Three proposed lower bounds for three attracting masses, 2, 5 and 5

In the 3D continuum (ħ = 1), three particles with masses 2, 5 and 5 have
H = p₁²/4 + p₂²/10 + p₃²/10 − 3/r₁₂ − 5/r₁₃ − 5/r₂₃.
E is the bottom of the spectrum at zero total momentum, with no exchange symmetry imposed.
Test these claims.
(a) Replace each −g/r by its tangent in r², −3g/(2d) + gr²/(2d³), with g/d³ = 40mᵢmⱼ. All six modes then have frequency √480, so E ≥ 3√480 − 1.5·(3600^(1/3) + 10000^(1/3) + 25000^(1/3)).
(b) E is concave in the inverse masses and couplings, so they may be replaced by their means, 0.3 and 13/3. Hall and Post's bound then gives E ≥ −(9/8)·(13/3)²/0.3.
(c) With reduced masses 10/7, 10/7 and 5/2, no pair can lie below its own ground state, so E ≥ −45/7 − 125/7 − 125/4.

Final and intermediate bounds are rounded outwards (lower ones down, upper ones up) unless marked otherwise, with their coefficients rounded in the safe direction. The gap comes from the printed bounds.

1. A trial state. Any state's mean energy bounds E from above. Put r₁₂ = x + y, r₁₃ = x + z, r₂₃ = y + z, with volume r₁₂r₁₃r₂₃ dx dy dz. For the weight exp(−αx − βy − γz), let Π = αβγ. In units of 1/Π³, the overlap (the integral of 1) is 2(α + β + γ)(αβ + αγ + βγ) − 4Π, and the integral of 1/r₁₂ is 2α²β² + (α + β + γ)Π. By parts, ψ = e^(−F) has ⟨p²⟩ = ⟨∇²F⟩/2. Take ψ = exp(−r₁₂ − 3r₁₃/2 − 5r₂₃/2).
ψ² has (α, β, γ) = (5, 7, 8), Π = 280 and overlap 2·20·131 − 4·280 = 4120. 1/r₁₂ gives 2·35² + 5600 = 8050, 1/r₁₃ gives 2·40² + 5600 = 8800 and 1/r₂₃ gives 2·56² + 5600 = 11872.
Then p₁² gives 8050 + (3/2)·8800 = 21250, p₂² gives 8050 + (5/2)·11872 = 37730 and p₃² gives (3/2)·8800 + (5/2)·11872 = 42880. The kinetic energy is (1/4)·21250 + 0.1·37730 + 0.1·42880 = 26747/2 and the net attraction is 3·8050 + 5·8800 + 5·11872 = 127510.
Multiplying the exponents by λ gives ⟨H⟩ ≤ 3.2460λ² − 30.949λ. At λ ≈ 4.767, E ≤ −30.949²/(4·3.2460) ≤ −73.77.

2. A bound that holds. Each of these momenta is conjugate to its pair's separation, and is squared using p₁ + p₂ + p₃ = 0:
k₁₂ = 3p₁/4 − p₂/4, k₁₂² = 3p₁²/4 + p₂²/4 − 3p₃²/16
k₁₃ = 3p₁/4 − p₃/4, k₁₃² = 3p₁²/4 − 3p₂²/16 + p₃²/4
k₂₃ = 0.6p₂ − 0.4p₃, k₂₃² = −0.24p₁² + 0.6p₂² + 0.4p₃²
The kinetic energy is at least 0.154k₁₂² + 0.235k₁₃² + 0.175k₂₃², term by term:
p₁²: (3/4)·0.154 + (3/4)·0.235 − 0.24·0.175 ≤ 1/4
p₂²: (1/4)·0.154 − (3/16)·0.235 + 0.6·0.175 ≤ 0.1
p₃²: −(3/16)·0.154 + (1/4)·0.235 + 0.4·0.175 ≤ 0.1
As ak² − g/r ≥ −g²/(4a), E ≥ −(9/0.154 + 25/0.235 + 25/0.175)/4 ≥ −76.93.

3. The claims.
(a) comes to −33.44 (rounded down), and is false: the trial state lies at least 40.33 below it. −1/r is concave in r², so its tangents lie above it, and the number is an upper bound.
(b) comes to −70.42 (rounded down), and is false: the trial state lies at least 3.35 below it. Concavity runs the other way: the symmetric system is the mean of the six relabellings of this one, so its energy is at least E.
(c) comes to −55.54 (rounded down), and is false: the trial state lies at least 18.23 below it. At zero total momentum the pairs' kinetic energies add up to the total only with the weights (mᵢ + mⱼ)/12, which are 7/12, 7/12 and 5/6.

Result: −76.93 ≤ E ≤ −73.77. The gap is 4.3% of the trial state's total binding, 73.77.